Contact forces on a line: energy bounds for ABC with masses 3 : 4 : 6

Particles on a continuous line, at zero total momentum, have H = Σpᵢ²/2mᵢ − Σgᵢⱼ δ(xᵢ − xⱼ), with ħ = 1, masses m_A = 3, m_B = 4 and m_C = 6, and couplings g_AC = 1, g_BC = 1 and g_AB = 1, 2 or 5. Bound the bottom E of the spectrum of ABC, and test its stability.

Bounds given as decimals are rounded outwards (lower ones down, upper ones up), and decimal values of ε down. Percentages come from the printed numbers.

Pairs. If the kinetic energy is shared out as Σaᵢⱼpᵢⱼ², with pᵢⱼ conjugate to xᵢ − xⱼ, each attractive pair contributes at least −g²/4a. With μ the reduced mass, the naive a = 1/(4μ) drops the pairs' overall motion, and Hall and Post's a = (mᵢ + mⱼ)/(2μΣm) does not. Their optimized version also mixes spectators' momenta into each pᵢⱼ (particles are numbered alphabetically). Percentages are gaps to the best upper bound, relative to its size.
For g_AB = 1, the attractive pairs AB, AC and BC get a = (7/48, 1/8, 5/48) and E ≥ −12/7 − 2 − 12/5 = −214/35 (50%), or a = (49/312, 9/52, 25/156) and E ≥ −78/49 − 13/9 − 39/25 ≥ −4.597 (13%). With p₁₂ = (p₁ − p₂)/2 − (1/18)p₃, p₁₃ = (p₁ − p₃)/2 − (1/8)p₂ and p₂₃ = (p₂ − p₃)/2 − (1/14)p₁, the shares can be a = (0.17722, 0.16779, 0.14972), rounded down, and E ≥ −4.571 (12%).
For g_AB = 2, the attractive pairs AB, AC and BC get a = (7/48, 1/8, 5/48) and E ≥ −48/7 − 2 − 12/5 = −394/35 (55%), or a = (49/312, 9/52, 25/156) and E ≥ −312/49 − 13/9 − 39/25 ≥ −9.372 (29%). With p₁₂ = (p₁ − p₂)/2 − (1/17)p₃, p₁₃ = (p₁ − p₃)/2 + (1/40)p₂ and p₂₃ = (p₂ − p₃)/2 + (1/12)p₁, the shares can be a = (0.24006, 0.13246, 0.12509), rounded down, and E ≥ −8.052 (11%).
For g_AB = 5, the attractive pairs AB, AC and BC get a = (7/48, 1/8, 5/48) and E ≥ −300/7 − 2 − 12/5 = −1654/35 (80%), or a = (49/312, 9/52, 25/156) and E ≥ −1950/49 − 13/9 − 39/25 ≥ −42.81 (63%). With p₁₂ = (p₁ − p₂)/2 − (1/16)p₃, p₁₃ = (p₁ − p₃)/2 + (13/44)p₂ and p₂₃ = (p₂ − p₃)/2 + (1/3)p₁, the shares can be a = (0.2851, 0.09456, 0.09392), rounded down, and E ≥ −27.23 (4.0%).

Orderings. Cut space into the orderings of the particles, and split each contact's g into shares y and y′ for the two orderings that meet there. In one ordering, give the particles numbers u that step up by y from left to right. Completing the squares |∂ᵢΨ + 2mᵢuᵢΨ|², with Σmu shifted to 0, absorbs those shares and leaves the energy ε = −2[Σmu² − (Σmu)²/Σm], so E ≥ min ε. One choice is y = g/2. Another is Barta's, 2mᵢuᵢ = −∂ᵢ ln ψ for ψ = exp(−Σκᵢⱼ|xᵢ − xⱼ|) with κ = μg, and then ε is ψ's local energy. Mirror images are counted together.
For g_AB = 1, κ = 12/7 (AB), 2 (AC) and 12/5 (BC).
ordering | ε for y = g/2 | 2mu from ψ | its ε
ABC | −54/13 | −26/7, −24/35, 22/5 | −139/35
ACB | −45/13 | −26/7, −2/5, 144/35 | −31/7
BAC | −63/13 | −144/35, −2/7, 22/5 | −131/35
Halving is limited by BAC, where u = (0, 1/2, 1) and E ≥ −2[27/4 − (15/2)²/13] = −63/13 (19%). Barta's choice is limited by ACB, and gives E ≥ −31/7 (8.8%).
For g_AB = 2, κ = 24/7 (AB), 2 (AC) and 12/5 (BC).
ordering | ε for y = g/2 | 2mu from ψ | its ε
ABC | −9 | −38/7, 36/35, 22/5 | −233/35
ACB | −45/13 | −38/7, −2/5, 204/35 | −321/35
BAC | −141/13 | −204/35, 10/7, 22/5 | −31/5
Halving is limited by BAC, where u = (0, 1, 3/2) and E ≥ −2[33/2 − 12²/13] = −141/13 (50%). Barta's choice is limited by ACB, and gives E ≥ −321/35 (27%).
For g_AB = 5, κ = 60/7 (AB), 2 (AC) and 12/5 (BC).
ordering | ε for y = g/2 | 2mu from ψ | its ε
ABC | −486/13 | −74/7, 216/35, 22/5 | −25
ACB | −45/13 | −74/7, −2/5, 384/35 | −1179/35
BAC | −591/13 | −384/35, 46/7, 22/5 | −167/7
Halving is limited by BAC, where u = (0, 5/2, 3) and E ≥ −2[291/4 − (51/2)²/13] = −591/13 (74%). Barta's choice is limited by ACB, and gives E ≥ −1179/35 (29%).

Best shares. Maximizing min ε, with y + y′ ≥ g at each contact, is a convex problem, whose solution is rounded here. The last column compares its multipliers with the orderings' probabilities in the best one-term trial state, each rounded so that they add up to 1. For g_AB = 1:
ordering | y | ε | probability
ABC | 0.525, 0.471 | −4.076 | 0.332 / 0.333
ACB | 0.557, 0.529 | −4.070 | 0.378 / 0.366
BAC | 0.475, 0.443 | −4.072 | 0.290 / 0.301
So E ≥ −4.076, and with six decimals in y, E ≥ −4.0721 (0.059%, 0.06 s).
For g_AB = 2:
ordering | y | ε | probability
ABC | 1.021, 0.319 | −7.273 | 0.353 / 0.367
ACB | 0.774, 0.681 | −7.280 | 0.332 / 0.298
BAC | 0.979, 0.226 | −7.273 | 0.315 / 0.335
So E ≥ −7.280, and with six decimals in y, E ≥ −7.275 (0.39%, 0.01 s).
For g_AB = 5:
ordering | y | ε | probability
ABC | 2.512, −0.23 | −26.27 | 0.401 / 0.405
ACB | 1.537, 1.23 | −26.27 | 0.227 / 0.191
BAC | 2.488, −0.537 | −26.29 | 0.372 / 0.404
So E ≥ −26.29, and with six decimals in y, E ≥ −26.271 (0.31%, 0.01 s).

Upper bounds. The state exp(−Σ c × gap between neighbours) is continuous if each rate c depends only on the two groups that the gap separates, and an ordering then has weight Π1/c, as does its mirror image.
For g_AB = 1, ψ has c = 26/7 (A|BC), 144/35 (B|AC) and 22/5 (C|AB), and the weighted mean of its ε gives E ≤ −4.066. Rates (3.7, 4.1, 4.5) give −4.0681, and a sum of six such terms gives −4.0697 (0.8 s).
For g_AB = 2, ψ has c = 38/7 (A|BC), 204/35 (B|AC) and 22/5 (C|AB), and the weighted mean of its ε gives E ≤ −7.205. Rates (5.3, 5.8, 4.7) give −7.229, and a sum of six such terms gives −7.247 (0.7 s).
For g_AB = 5, ψ has c = 74/7 (A|BC), 384/35 (B|AC) and 22/5 (C|AB), and the weighted mean of its ε gives E ≤ −26.00. Rates (11, 11, 5.2) give −26.087, and a sum of six such terms gives −26.191 (0.8 s).

Result. The same method bounds the fragments, whose energies are the break-up thresholds. For g_AB = 1, −4.0721 ≤ E ≤ −4.0697. The thresholds obey E(BC) ≥ −6/5, E(AC) ≥ −1 and E(AB) ≥ −6/7, so ABC is stable by at least 2.8. For g_AB = 2, −7.275 ≤ E ≤ −7.247. The thresholds obey E(AB) ≥ −24/7, E(BC) ≥ −6/5 and E(AC) ≥ −1, so ABC is stable by at least 3.8. For g_AB = 5, −26.271 ≤ E ≤ −26.191. The thresholds obey E(AB) ≥ −150/7, E(BC) ≥ −6/5 and E(AC) ≥ −1, so ABC is stable by at least 4.7.